LiBe⁵⁺ at a bond length of 1: a lower bound from the local energy of a Jastrow function, built term by term from a shortlist

Two electrons move around these fixed nuclei, with positions (x, y, z) in bohr:
  1: charge 4 at (0, 0, −0.3)
  2: charge 3 at (0, 0, 0.7)
E is the ground-state energy. In atomic units, without the constant repulsion between the nuclei, H = −∇²/2 + V, where ∇ acts on the coordinates of both electrons, u is the distance between them, and V is 1/u plus the sum over electrons and nuclei of −(charge)/(distance). Write Δ for ∇².
A variational calculation with many Gaussians gives −20.192, a little above E (computed). The task is to prove a lower bound without a basis set.

Terms that are alike share a coefficient, and are written as sums:
  Σ is over all the nuclei
  Σ_A is over nucleus 1
  Σ_B is over nucleus 2
  Σ_K is over the pair (1, 2), 1.0 apart
Inside a sum, a is an electron's distance from the first nucleus and b from the second. So |∇a| = 1 and Δa = 2/a, and c = ∇a·∇b is the cosine of the angle between the directions to the two nuclei. Also r² = x² + y² + z². A term for one electron stands for its sum over both.
Terms for both electrons depend on u and, inside a sum, on the electrons' distances a₁ and a₂ from the nucleus, on Hylleraas's coordinates s = a₁ + a₂ and t = a₁ − a₂, and on the scalar product h of their positions measured from it. In those terms p = a₁a₂, and c is instead h/p, the cosine of the angle between the electrons. Then
  |∇s|² = 2, |∇t|² = 2, |∇u|² = 2, |∇h|² = (s² + t²)/2, ∇s·∇t = 0, ∇s·∇u = s(1 − c)/u, ∇s·∇h = sc, ∇t·∇u = t(1 + c)/u, ∇t·∇h = −tc, ∇u·∇h = −u, Δs = 2s/p, Δt = −2t/p, Δu = 4/u, Δh = 0.
They may also use v = z/√(0.2 + r²), with a subscript for the electron.

The local energy of φ = exp(−S) is
  W = Hφ/φ = V + ΔS/2 − |∇S|²/2.
For any state ψ, integration by parts gives ⟨ψ|H − W|ψ⟩ = ∫|∇ψ − ψ∇φ/φ|²/2 ≥ 0, so E ≥ inf W (Barta's inequality). Here S must be finite inside the region. It may have cusps, but no kink across a surface, which would add a delta function to W. W is concave in the coefficients of S, so optimizing them is a convex problem with one constraint for each configuration, and only a few constraints are active. Adding a multiple of f to S changes W at the rate Δf/2 − ∇S·∇f. It can raise the best bound by at most its coefficient times the sum of these rates, weighted by the active constraints' Lagrange multipliers. Limits are for ε → 0⁺. Where W diverges, the constraint is that its leading coefficient is not negative, and the rates are those of that coefficient. The rates use the printed coefficients. Multipliers and optimized values are only computed. The multipliers add up to 1, apart from those where W diverges, and negligible ones are left out. “Proved” means that W ≥ the bound was verified for all configurations by interval arithmetic on boxes, with 1/r as a coordinate far away, and with each pole bounded through its coefficient. In six dimensions that is costly, so only the last S is proved. To keep it affordable, the optimization holds the coefficient of each pole at a nucleus above 0.048, and that of 1/u above 0.15. The proved bound is rounded down, and the gaps and the final percentage come from the printed energies.

Start with S = α Σ_A(a) + β Σ_B(a), a product of orbitals on all the nuclei. W's poles at the nuclei must not be negative, so α ≥ 4 and β ≥ 3. But far away all the ∇a are parallel, so |∇S|² tends to at least 98, and the best bound is only −49. S needs each cusp only near its own nucleus.

The first new term comes from a scan of logarithms and reciprocals of sums over the nuclei, with constants sized from the charges and the variational calculation. Every candidate in turn is added, with all the coefficients roughly optimized, and one is picked by how much of the gap to the computed E it closes, with a penalty for its length. The other candidates shown are sampled afterwards, favouring those that gain, but leaving out any that beat it or nearly tie. The numbers shown come from optimizing every table again, more thoroughly, after the whole search.

Round 1. About 70 candidates are tried for a term γf, including these:
  f = ln(Σ(exp(−4a))), for which, with m for the sum, ∇m = Σ((−4 exp(−4a))∇a), Δm = Σ((16 − 8/a) exp(−4a)) and Δf = Δm/m − |∇m|²/m².
  f = ln(Σ(exp(−2a))), for which, with m for the sum, ∇m = Σ((−2 exp(−2a))∇a), Δm = Σ((4 − 4/a) exp(−2a)) and Δf = Δm/m − |∇m|²/m².
  f = ln(2 Σ_A(exp(−2a)) + Σ_B(exp(−2a))).
  f = ln(0.7 Σ_A(exp(−8a)) + Σ_B(exp(−8a))).
With all the coefficients optimized again:
  f | best γ | bound
  ln(Σ(exp(−4a))) | −0.70 | −22.7
  ln(Σ(exp(−2a))) | −2.0 | −22.2
  ln(2 Σ_A(exp(−2a)) + Σ_B(exp(−2a))) | −2.0 | −21.6
  ln(0.7 Σ_A(exp(−8a)) + Σ_B(exp(−8a))) | −0.28 | −26.5
Keep ln(2 Σ_A(exp(−2a)) + Σ_B(exp(−2a))), so that S = α Σ_A(a) + β Σ_B(a) + γ ln(2 Σ_A(exp(−2a)) + Σ_B(exp(−2a))).
The optimum has γ ≈ −2.04, β ≈ −0.0774 and α ≈ 0.223, and before rounding gives inf W ≈ −21.6 (computed), which leaves a gap of 1.4 to the computed E.
At the optimum, the active constraints are:
  (1) electron 1 at (−0.44, 0, −0.17), 0.46 from nucleus 1; electron 2 at (0.44, 0, −0.17), 0.46 from nucleus 1; u ≈ 0.88: multiplier 0.86
  (2) electron 1 at (0.09, 0, −0.18), 0.15 from nucleus 1; electron 2 at (−0.07, 0, 1.09), 0.40 from nucleus 2; u ≈ 1.3: multiplier 0.14
  (3) electron 1 at (ε, 0, −0.3), on nucleus 1; electron 2 at (0.26, 0, 1.52), 0.86 from nucleus 2; u ≈ 1.8: εW → α − 1.87γ − 4 (to three digits), multiplier 2.8

Later terms often gain nothing until others are there, so a larger search, which is not shown, first makes a shortlist. From about 220 simple terms, sized in the same way, it adds many to S, picking each to reduce the mean square of W's shortfall below a goal near the computed E. It then drops the least useful of them until 10 are left, and repeats the adding and dropping twice more.
The later rounds go back to the S of round 1, and only decide in what order to add these terms, and when to stop. Each optimizes roughly with every unused one, then fully with the three that look best, and keeps the best of those. Their pairs are tried too, and the best pair is kept instead if it does clearly better and none of the three gains much alone. Only then are the pairs shown, without near-ties. A few other terms are drawn at random for comparison. They are never kept, and are left out if they nearly tie with the best of the three, or beat it.

Round 2. The shortlist has 10 candidates for a term δf, and these look best:
  f = (v₁ − v₂)²/(0.5 + u).
  f = Σ_K((a − b)²/(a + b)²), Δf = Σ_K(4(a − b)/(a(a + b)²) − 4(a − b)/(b(a + b)²) + 4(1 − c)/(a + b)² − 4(a − b)²/(a(a + b)³) − 4(a − b)²/(b(a + b)³) + 12(1 + c)(a − b)²/(a + b)⁴).
  f = ln(0.5 + u), Δf = 4/(u(0.5 + u)) − 2/(0.5 + u)².
Others, for comparison:
  f = Σ_A(u²/(2 + s)³), Δf = Σ_A(12/(2 + s)³ − 12s(1 − c)/(2 + s)⁴ − 6su²/(p(2 + s)⁴) + 24u²/(2 + s)⁵).
  f = √(0.3 + r²), Δf = 3/√(0.3 + r²) − r²/((0.3 + r²)√(0.3 + r²)).
  f = Σ_B(h²/(0.5 + s)⁴), Δf = Σ_B((s² + t²)/(0.5 + s)⁴ − 8h²s/(p(0.5 + s)⁵) − 16hsc/(0.5 + s)⁵ + 40h²/(0.5 + s)⁶).
  f = Σ(t²/((1 + s)²(1 + u))), Δf = Σ(4/((1 + s)²(1 + u)) − 4t²/(p(1 + s)²(1 + u)) − 4t²(2 + c)/(u(1 + s)²(1 + u)²) + 4t²/((1 + s)²(1 + u)³) − 4st²/(p(1 + s)³(1 + u)) + 4st²(1 − c)/(u(1 + s)³(1 + u)²) + 12t²/((1 + s)⁴(1 + u))).
With all the coefficients optimized again:
  f | rates at (1), (2), (3) | weighted sum | best δ | bound
  (v₁ − v₂)²/(0.5 + u) | 3.1, 1.6, 0 | 2.9 | 0.046 | −21.49
  Σ_K((a − b)²/(a + b)²) | 4.6, 0.16, −4.0 | −7.2 | −0.028 | −21.51
  ln(0.5 + u) | −4.4, −0.43, 0 | −3.8 | −0.043 | −21.48
  Σ_A(u²/(2 + s)³) | −0.29, 0.069, −0.047 | −0.37 | −0.39 | −21.53
  √(0.3 + r²) | −0.77, 0.098, 0 | −0.65 | −0.30 | −21.51
  Σ_B(h²/(0.5 + s)⁴) | 0.16, −0.28, 0 | 0.098 | 0.30 | −21.58
  Σ(t²/((1 + s)²(1 + u))) | 0.41, −0.27, −0.26 | −0.41 | no gain (meaning under about 1% of what is left to gain)
Keep ln(0.5 + u), so that S = α Σ_A(a) + β Σ_B(a) + γ ln(2 Σ_A(exp(−2a)) + Σ_B(exp(−2a))) + δ ln(0.5 + u).
The optimum has δ ≈ −0.0428, γ ≈ −2.12, β ≈ −0.0444 and α ≈ 0.0707, and before rounding gives inf W ≈ −21.48 (computed), which leaves a gap of 1.3.
At the optimum, the active constraints are:
  (1) electron 1 at (0.13, 0, −0.2), 0.16 from nucleus 1; electron 2 at (0.57, 0, 1.1), 0.70 from nucleus 2; u ≈ 1.4: multiplier 0.98
  (2) electron 1 at (−0.49, 0, −0.19), 0.50 from nucleus 1; electron 2 at (0.49, 0, −0.19), 0.50 from nucleus 1; u ≈ 0.98: multiplier 0.02
  (3) electron 1 at (ε, 0, −0.3), on nucleus 1; electron 2 at (0.86, 0, 0.87), 0.88 from nucleus 2; u ≈ 1.5: εW → α − 1.87γ − 4 (to three digits), multiplier 0.78

Round 3. The shortlist has nine candidates for a term ηf, and these look best:
  f = Σ_A(t²/(0.5 + u)), Δf = Σ_A(4/(0.5 + u) − 4t²/(p(0.5 + u)) − 4t²(2 + c)/(u(0.5 + u)²) + 4t²/(0.5 + u)³).
  f = Σ_A(t²/(0.5 + s + u)²), Δf = Σ_A(4/(0.5 + s + u)² − 4t²/(p(0.5 + s + u)²) − 8t²(2 + c)/(u(0.5 + s + u)³) − 4st²/(p(0.5 + s + u)³) + 12st²(1 − c)/(u(0.5 + s + u)⁴) + 24t²/(0.5 + s + u)⁴).
  f = ln(1.5 Σ_A(exp(−4a)) + Σ_B(exp(−4a))).
Others, for comparison:
  f = ln(1.5 Σ_A(exp(−8a)) + Σ_B(exp(−8a))).
  f = z/(0.1 + r²), Δf = 8r²z/(0.1 + r²)³ − 10z/(0.1 + r²)².
With all the coefficients optimized again:
  f | rates at (1), (2), (3) | weighted sum | best η | bound
  Σ_A(t²/(0.5 + u)) | −8.1, 1.4, −1.5 | −9.1 | −0.13 | −21.10
  Σ_A(t²/(0.5 + s + u)²) | −1.1, 0.32, −0.36 | −1.4 | −0.55 | −21.23
  ln(1.5 Σ_A(exp(−4a)) + Σ_B(exp(−4a))) | 1.9, 15, −4.0 | −0.96 | −0.18 | −21.35
  ln(1.5 Σ_A(exp(−8a)) + Σ_B(exp(−8a))) | 2.0, 30, −8.0 | −3.7 | −0.029 | −21.39
  z/(0.1 + r²) | 18, −5.8, 0 | 18 | 0.011 | −21.35
Keep Σ_A(t²/(0.5 + u)), so that S = α Σ_A(a) + β Σ_B(a) + γ ln(2 Σ_A(exp(−2a)) + Σ_B(exp(−2a))) + δ ln(0.5 + u) + η Σ_A(t²/(0.5 + u)).
The optimum has η ≈ −0.125, δ ≈ −0.169, γ ≈ −2.1, β ≈ −0.0857 and α ≈ 0.121, and before rounding gives inf W ≈ −21.1 (computed), which leaves a gap of 0.91.
At the optimum, the active constraints are:
  (1) electron 1 at (0.31, 0, −0.2), 0.33 from nucleus 1; electron 2 at (0.4, 0, 0.71), 0.40 from nucleus 2; u ≈ 0.91: multiplier 0.83
  (2) electron 1 at (−0.42, 0, −0.13), 0.45 from nucleus 1; electron 2 at (0.43, 0, −0.13), 0.46 from nucleus 1; u ≈ 0.85: multiplier 0.17
  (3) electron 1 at (ε², 0, −0.3), on nucleus 1; electron 2 at (0.9ε, 0, −0.3 − 0.4ε), on nucleus 1; u → 0: ε²W → α − 1.87γ − 4 (to three digits), multiplier 2.4

Round 4. The shortlist has eight candidates for a term ζf, and those that look best include these:
  f = Σ_K(b/(1 + a)), Δf = Σ_K(2/(b(1 + a)) − 2b/(a(1 + a)²) − 2c/(1 + a)² + 2b/(1 + a)³).
  f = Σ_A(1/(0.3 + s)), Δf = Σ_A(4/(0.3 + s)³ − 2s/(p(0.3 + s)²)).
One more is left out, because it nearly ties with the best.
Others, for comparison:
  f = u, Δf = 4/u.
  f = Σ_B(u/(0.3 + s)²), Δf = Σ_B(4/(u(0.3 + s)²) − 4s(1 − c)/(u(0.3 + s)³) − 4su/(p(0.3 + s)³) + 12u/(0.3 + s)⁴).
  f = √(0.3 + r²).
  f = Σ(t²u/(0.5 + s)²), Δf = Σ(4t²(2 + c)/(u(0.5 + s)²) + 4u/(0.5 + s)² − 4t²u/(p(0.5 + s)²) + 4st²(c − 1)/(u(0.5 + s)³) − 4st²u/(p(0.5 + s)³) + 12t²u/(0.5 + s)⁴).
With all the coefficients optimized again:
  f | rates at (1), (2), (3) | weighted sum | best ζ | bound
  Σ_K(b/(1 + a)) | 1.1, 2.0, −1.0 | −1.1 | −0.38 | −20.85
  Σ_A(1/(0.3 + s)) | 1.2, 3.0, −11 | −25 | −0.023 | −20.84
  u | 1.8, −4.7, 0 | 0.70 | 0.047 | −21.07
  Σ_B(u/(0.3 + s)²) | 1.0, −1.0, 0 | 0.66 | 0.073 | −21.06
  √(0.3 + r²) | −0.59, −0.26, 0 | −0.53 | −0.40 | −21.00
  Σ(t²u/(0.5 + s)²) | 3.0, 1.2, 0 | 2.7 | 0.020 | −21.04
Keep Σ_A(1/(0.3 + s)), so that S = α Σ_A(a) + β Σ_B(a) + γ ln(2 Σ_A(exp(−2a)) + Σ_B(exp(−2a))) + δ ln(0.5 + u) + η Σ_A(t²/(0.5 + u)) + ζ Σ_A(1/(0.3 + s)).
The optimum has ζ ≈ −0.0228, η ≈ −0.163, δ ≈ −0.15, γ ≈ −2.01, β ≈ 0.00634 and α ≈ 0.105, and before rounding gives inf W ≈ −20.84 (computed), which leaves a gap of 0.65.
At the optimum, the active constraints are:
  (1) electron 1 at (0.23, 0.01, −0.32), 0.23 from nucleus 1; electron 2 at (0.3, 0, 0.63), 0.31 from nucleus 2; u ≈ 0.95: multiplier 0.9
  (2) electron 1 at (0.21, 0.02, −0.3), 0.21 from nucleus 1; electron 2 at (−0.36, 0, 0.66), 0.36 from nucleus 2; u ≈ 1.1: multiplier 0.1
  (3) electron 1 at (ε, 0, −0.3), on nucleus 1; electron 2 at (0.22, 0, −0.24), 0.23 from nucleus 1; u ≈ 0.23: εW → α − 1.87γ − 0.626η − 3.59ζ − 4 (to three digits), multiplier 0.18

Round 5. The shortlist has seven candidates for a term κf, and these look best:
  f = ln(1.5 Σ_A(exp(−4a)) + Σ_B(exp(−4a))).
  f = (v₁ − v₂)²/(0.5 + u).
  f = z/(0.3 + r²), Δf = 8r²z/(0.3 + r²)³ − 10z/(0.3 + r²)².
Others, for comparison:
  f = z²/(0.03 + r²)², Δf = 2/(0.03 + r²)² − 28z²/(0.03 + r²)³ + 24r²z²/(0.03 + r²)⁴.
  f = Σ_B(1/(0.5 + s)), Δf = Σ_B(4/(0.5 + s)³ − 2s/(p(0.5 + s)²)).
  f = z²/(0.03 + r²), Δf = 2/(0.03 + r²) − 14z²/(0.03 + r²)² + 8r²z²/(0.03 + r²)³.
  f = ln(Σ(1/(0.5 + a))), for which, with m for the sum, ∇m = Σ((−1/(0.5 + a)²)∇a), Δm = Σ(2/(0.5 + a)³ − 2/(a(0.5 + a)²)) and Δf = Δm/m − |∇m|²/m².
With all the coefficients optimized again:
  f | rates at (1), (2), (3) | weighted sum | best κ | bound
  ln(1.5 Σ_A(exp(−4a)) + Σ_B(exp(−4a))) | −1.1, −0.54, −4.0 | −1.8 | −0.073 | −20.73
  (v₁ − v₂)²/(0.5 + u) | −5.9, −1.7, 0 | −5.5 | −0.021 | −20.76
  z/(0.3 + r²) | 2.8, 3.6, 0 | 2.9 | 0.064 | −20.72
  z²/(0.03 + r²)² | 34, 29, 0 | 34 | 0.00029 | −20.83
  Σ_B(1/(0.5 + s)) | 0.33, 0.39, 0 | 0.34 | 0.035 | −20.83
  z²/(0.03 + r²) | −1.5, −1.3, 0 | −1.5 | −0.013 | −20.83
  ln(Σ(1/(0.5 + a))) | 1.3, 1.3, −1.5 | 1.0 | 0.12 | −20.75
Keep z/(0.3 + r²), so that S = α Σ_A(a) + β Σ_B(a) + γ ln(2 Σ_A(exp(−2a)) + Σ_B(exp(−2a))) + δ ln(0.5 + u) + η Σ_A(t²/(0.5 + u)) + ζ Σ_A(1/(0.3 + s)) + κz/(0.3 + r²).
The optimum has κ ≈ 0.0642, ζ ≈ −0.0589, η ≈ −0.16, δ ≈ −0.167, γ ≈ −1.96, β ≈ 0.101 and α ≈ 0.134, and before rounding gives inf W ≈ −20.72 (computed), which leaves a gap of 0.53.
At the optimum, the active constraints are:
  (1) electron 1 at (0.29, 0, 0.62), 0.30 from nucleus 2; electron 2 at (0.32, 0, −0.31), 0.32 from nucleus 1; u ≈ 0.93: multiplier 0.9
  (2) electron 1 at (0.17, 0, −0.47), 0.24 from nucleus 1; electron 2 at (0.01, 0, 0.09), 0.39 from nucleus 1; u ≈ 0.58: multiplier 0.08
  (3) electron 1 at (−0.4, 0, −0.15), 0.43 from nucleus 1; electron 2 at (0.4, 0, −0.15), 0.43 from nucleus 1; u ≈ 0.80: multiplier 0.02
  (4) electron 1 at (ε, 0, −0.3), on nucleus 1; electron 2 at (0.15, 0, 0.42), 0.32 from nucleus 2; u ≈ 0.74: εW → α − 1.87γ − 1.19η − 0.933ζ − 4 (to three digits), multiplier 1.2

Round 6. The shortlist has six candidates for a term νf, and these look best:
  f = ln(1.5 Σ_A(exp(−4a)) + Σ_B(exp(−4a))).
  f = (v₁ − v₂)²/(0.5 + u).
  f = Σ_K(1/(0.03 + ab)), Δf = Σ_K(−2a/(b(0.03 + ab)²) − 2b/(a(0.03 + ab)²) − 2c/(0.03 + ab)² + 2a²/(0.03 + ab)³ + 2b²/(0.03 + ab)³ + 4abc/(0.03 + ab)³).
Others, for comparison:
  f = Σ_A(ln(2 + s + u)), Δf = Σ_A(4/(u(2 + s + u)) + 2s/(p(2 + s + u)) − 4/(2 + s + u)² − 2s(1 − c)/(u(2 + s + u)²)).
  f = z/(0.1 + r²)², Δf = 24r²z/(0.1 + r²)⁴ − 20z/(0.1 + r²)³.
With all the coefficients optimized again:
  f | rates at (1), (2), (3), (4) | weighted sum | best ν | bound
  ln(1.5 Σ_A(exp(−4a)) + Σ_B(exp(−4a))) | 3.1, 0.63, 11, −4.0 | −1.7 | −0.053 | −20.68
  (v₁ − v₂)²/(0.5 + u) | −4.1, −15, 3.7, 0 | −4.8 | −0.024 | −20.65
  Σ_K(1/(0.03 + ab)) | 62, 51, 38, −1100 | −1300 | −0.000041 | −20.68
  Σ_A(ln(2 + s + u)) | −0.19, −0.88, −2.2, 0.29 | 0.063 | 0.13 | −20.71
  z/(0.1 + r²)² | −24, −810, −56, 0 | −88 | −0.00043 | −20.71
Keep (v₁ − v₂)²/(0.5 + u), so that S = α Σ_A(a) + β Σ_B(a) + γ ln(2 Σ_A(exp(−2a)) + Σ_B(exp(−2a))) + δ ln(0.5 + u) + η Σ_A(t²/(0.5 + u)) + ζ Σ_A(1/(0.3 + s)) + κz/(0.3 + r²) + ν(v₁ − v₂)²/(0.5 + u).
The optimum has ν ≈ −0.0244, κ ≈ 0.0713, ζ ≈ −0.0687, η ≈ −0.203, δ ≈ −0.191, γ ≈ −1.9, β ≈ 0.158 and α ≈ 0.179, and before rounding gives inf W ≈ −20.65 (computed), which leaves a gap of 0.46.
At the optimum, the active constraints are:
  (1) electron 1 at (0.27, 0, 0.63), 0.28 from nucleus 2; electron 2 at (0.39, 0, −0.27), 0.39 from nucleus 1; u ≈ 0.91: multiplier 0.6
  (2) electron 1 at (0.35, 0, −0.13), 0.39 from nucleus 1; electron 2 at (−0.35, 0, −0.13), 0.39 from nucleus 1; u ≈ 0.70: multiplier 0.31
  (3) electron 1 at (0, 0, −0.39), 0.090 from nucleus 1; electron 2 at (0, 0, −0.64), 0.34 from nucleus 1; u ≈ 0.25: multiplier 0.09
  (4) electron 1 at (ε, 0, −0.3), on nucleus 1; electron 2 at (0.56, 0, −0.69), 0.68 from nucleus 1; u ≈ 0.68: εW → α − 1.87γ − 1.15η − 1.04ζ − 4 (to three digits), multiplier 1.1

Round 7. The shortlist has five candidates for a term τf, and these look best:
  f = Σ_A(t²/(0.5 + s + u)²).
  f = Σ_K(b/(1 + a)).
  f = ln(1.5 Σ_A(exp(−4a)) + Σ_B(exp(−4a))).
Others, for comparison:
  f = Σ_B(ln(0.3 + a)), Δf = Σ_B(2/(a(0.3 + a)) − 1/(0.3 + a)²).
  f = ln(Σ(1/(0.5 + a))).
  f = Σ_K(b/(0.1 + a)), Δf = Σ_K(2/(b(0.1 + a)) − 2b/(a(0.1 + a)²) − 2c/(0.1 + a)² + 2b/(0.1 + a)³).
With all the coefficients optimized again:
  f | rates at (1), (2), (3), (4) | weighted sum | best τ | bound
  Σ_A(t²/(0.5 + s + u)²) | 0.45, 0.51, −3.2, −0.54 | −0.45 | −0.16 | −20.595
  Σ_K(b/(1 + a)) | 1.1, 2.5, −11, −1.0 | −0.66 | −0.13 | −20.585
  ln(1.5 Σ_A(exp(−4a)) + Σ_B(exp(−4a))) | 4.2, 7.9, −22, −4.0 | −1.4 | −0.067 | −20.599
  Σ_B(ln(0.3 + a)) | −0.73, 0.55, −5.0, 0 | −0.72 | −0.061 | −20.612
  ln(Σ(1/(0.5 + a))) | 2.0, 2.1, −4.3, −1.5 | −0.19 | no gain
  Σ_K(b/(0.1 + a)) | 14, 25, −75, −100 | −100 | −0.0015 | −20.605
Keep Σ_K(b/(1 + a)), so that S = α Σ_A(a) + β Σ_B(a) + γ ln(2 Σ_A(exp(−2a)) + Σ_B(exp(−2a))) + δ ln(0.5 + u) + η Σ_A(t²/(0.5 + u)) + ζ Σ_A(1/(0.3 + s)) + κz/(0.3 + r²) + ν(v₁ − v₂)²/(0.5 + u) + τ Σ_K(b/(1 + a)).
The optimum has τ ≈ −0.127, ν ≈ −0.0242, κ ≈ 0.0763, ζ ≈ −0.0528, η ≈ −0.174, δ ≈ −0.184, γ ≈ −1.84, β ≈ 0.282 and α ≈ 0.22, and before rounding gives inf W ≈ −20.59 (computed), which leaves a gap of 0.40.
At the optimum, the active constraints with the largest multipliers, apart from those where W diverges, are:
  (1) electron 1 at (0.27, 0, 0.68), 0.27 from nucleus 2; electron 2 at (0.35, 0, −0.4), 0.36 from nucleus 1; u ≈ 1.1: multiplier 0.39
  (2) electron 1 at (−0.378, 0, −0.213), 0.39 from nucleus 1; electron 2 at (0.378, 0, −0.213), 0.39 from nucleus 1; u ≈ 0.76: multiplier 0.3
  (3) electron 1 at (0.01, 0, −0.2), 0.10 from nucleus 1; electron 2 at (0.17, 0, 0.05), 0.39 from nucleus 1; u ≈ 0.30: multiplier 0.14
  (4) electron 1 at (0, 0, −0.39), 0.090 from nucleus 1; electron 2 at (0, 0, −0.7), 0.40 from nucleus 1; u ≈ 0.31: multiplier 0.08

Round 8. The shortlist has four candidates for a term ξf, and these look best:
  f = Σ_A(t²/(0.5 + s + u)²).
  f = Σ_K(1/(0.03 + ab)).
  f = ln(1.5 Σ_A(exp(−4a)) + Σ_B(exp(−4a))).
Others, for comparison:
  f = Σ_A(t²/((0.5 + s)²(0.5 + u))).
  f = 1/(0.3 + r²), Δf = 8r²/(0.3 + r²)³ − 6/(0.3 + r²)².
  f = √(0.1 + r²), Δf = 3/√(0.1 + r²) − r²/((0.1 + r²)√(0.1 + r²)).
  f = Σ_B(t²u/(2 + s)²), Δf = Σ_B(4t²(2 + c)/(u(2 + s)²) + 4u/(2 + s)² − 4t²u/(p(2 + s)²) + 4st²(c − 1)/(u(2 + s)³) − 4st²u/(p(2 + s)³) + 12t²u/(2 + s)⁴).
With all the coefficients optimized again:
  f | best ξ | bound
  Σ_A(t²/(0.5 + s + u)²) | −0.15 | −20.537
  Σ_K(1/(0.03 + ab)) | no gain
  ln(1.5 Σ_A(exp(−4a)) + Σ_B(exp(−4a))) | −0.085 | −20.559
  Σ_A(t²/((0.5 + s)²(0.5 + u))) | −0.061 | −20.544
  1/(0.3 + r²) | no gain
  √(0.1 + r²) | no gain
  Σ_B(t²u/(2 + s)²) | no gain
Keep Σ_A(t²/(0.5 + s + u)²), so that S = α Σ_A(a) + β Σ_B(a) + γ ln(2 Σ_A(exp(−2a)) + Σ_B(exp(−2a))) + δ ln(0.5 + u) + η Σ_A(t²/(0.5 + u)) + ζ Σ_A(1/(0.3 + s)) + κz/(0.3 + r²) + ν(v₁ − v₂)²/(0.5 + u) + τ Σ_K(b/(1 + a)) + ξ Σ_A(t²/(0.5 + s + u)²).
The optimum has ξ ≈ −0.154, τ ≈ −0.123, ν ≈ −0.0291, κ ≈ 0.0762, ζ ≈ −0.0226, η ≈ −0.127, δ ≈ −0.185, γ ≈ −1.86, β ≈ 0.286 and α ≈ 0.188, and before rounding gives inf W ≈ −20.54 (computed), which leaves a gap of 0.35.
At the optimum, the active constraints are:
  (1) electron 1 at (0.3, 0, −0.46), 0.34 from nucleus 1; electron 2 at (0.35, 0, 0.71), 0.35 from nucleus 2; u ≈ 1.2: multiplier 0.62
  (2) electron 1 at (−0.08, 0, −0.14), 0.18 from nucleus 1; electron 2 at (0.27, 0, 0), 0.40 from nucleus 1; u ≈ 0.38: multiplier 0.32
  (3) electron 1 at (0, 0, −0.4), 0.10 from nucleus 1; electron 2 at (0.22, 0, −0.61), 0.38 from nucleus 1; u ≈ 0.30: multiplier 0.06
  (4) electron 1 at (ε, 0, −0.3), on nucleus 1; electron 2 at (1.56, 0, −0.22), 1.6 from nucleus 1; u ≈ 1.6: εW → α − 1.87γ − 1.52η − 0.288ζ − τ − 0.34ξ − 4 (to three digits), multiplier 0.54
  (5) electron 1 at (ε², 0, −0.3), on nucleus 1; electron 2 at (0.9ε, 0, −0.3 − 0.5ε), on nucleus 1; u → 0: ε²W → α − 1.87γ − 11.1ζ − τ − 4 (to three digits), multiplier 0.042

Round 9. The shortlist has three candidates for a term θf:
  f = Σ_K(1/(0.03 + ab)).
  f = ln(1.5 Σ_A(exp(−4a)) + Σ_B(exp(−4a))).
  f = Σ_K((a − b)²/(a + b)²).
Others, for comparison:
  f = ln(Σ(1/(0.2 + a))), for which, with m for the sum, ∇m = Σ((−1/(0.2 + a)²)∇a), Δm = Σ(2/(0.2 + a)³ − 2/(a(0.2 + a)²)) and Δf = Δm/m − |∇m|²/m².
  f = ln(Σ(1/(0.2 + a)²)), for which, with m for the sum, ∇m = Σ((−2/(0.2 + a)³)∇a), Δm = Σ(6/(0.2 + a)⁴ − 4/(a(0.2 + a)³)) and Δf = Δm/m − |∇m|²/m².
  f = ln(0.7 Σ_A(exp(−3a)) + Σ_B(exp(−3a))).
With all the coefficients optimized again:
  f | rates at (1), (2), (3), (4), (5) | weighted sum | best θ | bound
  Σ_K(1/(0.03 + ab)) | 59, 39, 210, −1100, −1100 | −580 | −0.000024 | −20.53
  ln(1.5 Σ_A(exp(−4a)) + Σ_B(exp(−4a))) | 7.39, −5.57, −16.5, −3.95, −3.95 | −0.49 | −0.069 | −20.51
  Σ_K((a − b)²/(a + b)²) | 3.9, 4.3, −7.4, −4.0, −4.0 | 1.0 | no gain
  ln(Σ(1/(0.2 + a))) | 5.8, −0.37, −6.0, −4.3, −4.3 | 0.62 | no gain
  ln(Σ(1/(0.2 + a)²)) | 13, 1.3, −16, −9.7, −9.7 | 1.9 | no gain
  ln(0.7 Σ_A(exp(−3a)) + Σ_B(exp(−3a))) | 5.77, −3.96, −10.6, −2.80, −2.80 | 0.045 | no gain
Some pairs, as θf + ωg:
  f | g | best θ, ω | bound
  ln(1.5 Σ_A(exp(−4a)) + Σ_B(exp(−4a))) | Σ_K(1/(0.03 + ab)) | −0.060, −0.000024 | −20.51
  ln(1.5 Σ_A(exp(−4a)) + Σ_B(exp(−4a))) | Σ_K((a − b)²/(a + b)²) | −0.083, 0.018 | −20.48
  Σ_K(1/(0.03 + ab)) | Σ_K((a − b)²/(a + b)²) | −0.000098, 0.022 | −20.50
Keep ln(1.5 Σ_A(exp(−4a)) + Σ_B(exp(−4a))) and Σ_K((a − b)²/(a + b)²), so that S = α Σ_A(a) + β Σ_B(a) + γ ln(2 Σ_A(exp(−2a)) + Σ_B(exp(−2a))) + δ ln(0.5 + u) + η Σ_A(t²/(0.5 + u)) + ζ Σ_A(1/(0.3 + s)) + κz/(0.3 + r²) + ν(v₁ − v₂)²/(0.5 + u) + τ Σ_K(b/(1 + a)) + ξ Σ_A(t²/(0.5 + s + u)²) + θ ln(1.5 Σ_A(exp(−4a)) + Σ_B(exp(−4a))) + ω Σ_K((a − b)²/(a + b)²).
The optimum has ω ≈ 0.0176, θ ≈ −0.0829, ξ ≈ −0.173, τ ≈ −0.13, ν ≈ −0.0215, κ ≈ 0.0537, ζ ≈ −0.027, η ≈ −0.138, δ ≈ −0.197, γ ≈ −1.64, β ≈ 0.279 and α ≈ 0.314, and before rounding gives inf W ≈ −20.478 (computed), which leaves a gap of 0.29.
At the optimum, the active constraints with the largest multipliers, apart from those where W diverges, are:
  (1) electron 1 at (0.29, 0, −0.48), 0.34 from nucleus 1; electron 2 at (0.36, 0, 0.79), 0.37 from nucleus 2; u ≈ 1.3: multiplier 0.29
  (2) electron 1 at (−0.06, 0, −0.17), 0.14 from nucleus 1; electron 2 at (0.21, 0, 0.07), 0.43 from nucleus 1; u ≈ 0.36: multiplier 0.25
  (3) electron 1 at (−0.42, 0, −0.16), 0.44 from nucleus 1; electron 2 at (0.42, 0, −0.16), 0.44 from nucleus 1; u ≈ 0.84: multiplier 0.19
  (4) electron 1 at (−0.03, 0.23, −0.43), 0.27 from nucleus 1; electron 2 at (0.53, 0, 0.08), 0.65 from nucleus 1; u ≈ 0.79: multiplier 0.18

Round 10. The shortlist has one candidate for a term σf:
  f = Σ_K(1/(0.03 + ab)).
Others, for comparison:
  f = Σ_B(ln(0.3 + a²)), Δf = Σ_B(6/(0.3 + a²) − 4a²/(0.3 + a²)²).
  f = Σ_A(√(0.1 + a²)), Δf = Σ_A(3/√(0.1 + a²) − a²/((0.1 + a²)√(0.1 + a²))).
  f = Σ_A(1/(0.03 + a²)), Δf = Σ_A(8a²/(0.03 + a²)³ − 6/(0.03 + a²)²).
  f = Σ_B(u²/(0.5 + s)³), Δf = Σ_B(12/(0.5 + s)³ − 12s(1 − c)/(0.5 + s)⁴ − 6su²/(p(0.5 + s)⁴) + 24u²/(0.5 + s)⁵).
With all the coefficients optimized again:
  f | best σ | bound
  Σ_K(1/(0.03 + ab)) | −0.000077 | −20.457
  Σ_B(ln(0.3 + a²)) | no gain
  Σ_A(√(0.1 + a²)) | no gain
  Σ_A(1/(0.03 + a²)) | no gain
  Σ_B(u²/(0.5 + s)³) | no gain
Keep Σ_K(1/(0.03 + ab)), so that S = α Σ_A(a) + β Σ_B(a) + γ ln(2 Σ_A(exp(−2a)) + Σ_B(exp(−2a))) + δ ln(0.5 + u) + η Σ_A(t²/(0.5 + u)) + ζ Σ_A(1/(0.3 + s)) + κz/(0.3 + r²) + ν(v₁ − v₂)²/(0.5 + u) + τ Σ_K(b/(1 + a)) + ξ Σ_A(t²/(0.5 + s + u)²) + θ ln(1.5 Σ_A(exp(−4a)) + Σ_B(exp(−4a))) + ω Σ_K((a − b)²/(a + b)²) + σ Σ_K(1/(0.03 + ab)).
The optimum has σ ≈ −0.0000773, ω ≈ 0.0306, θ ≈ −0.077, ξ ≈ −0.222, τ ≈ −0.113, ν ≈ −0.0215, κ ≈ 0.0631, ζ ≈ −0.0407, η ≈ −0.125, δ ≈ −0.2, γ ≈ −1.65, β ≈ 0.27 and α ≈ 0.326, and before rounding gives inf W ≈ −20.457 (computed), which leaves a gap of 0.27.

With the coefficients rounded one at a time, optimizing the rest again, and with room left for the interval arithmetic,
  S = 0.33 Σ_A(a) + 0.25 Σ_B(a) − 1.65 ln(2 Σ_A(exp(−2a)) + Σ_B(exp(−2a))) − 0.2 ln(0.5 + u) − 0.124 Σ_A(t²/(0.5 + u)) − 0.04 Σ_A(1/(0.3 + s)) + 0.06z/(0.3 + r²) − 0.02(v₁ − v₂)²/(0.5 + u) − 0.1 Σ_K(b/(1 + a)) − 0.22 Σ_A(t²/(0.5 + s + u)²) − 0.08 ln(1.5 Σ_A(exp(−4a)) + Σ_B(exp(−4a))) + 0.03 Σ_K((a − b)²/(a + b)²) − 0.00008 Σ_K(1/(0.03 + ab))
is proved to give E ≥ −20.49. Without the electrons' repulsion the energy would be −22.32 (computed), so the bound recovers about 86% of what the repulsion adds.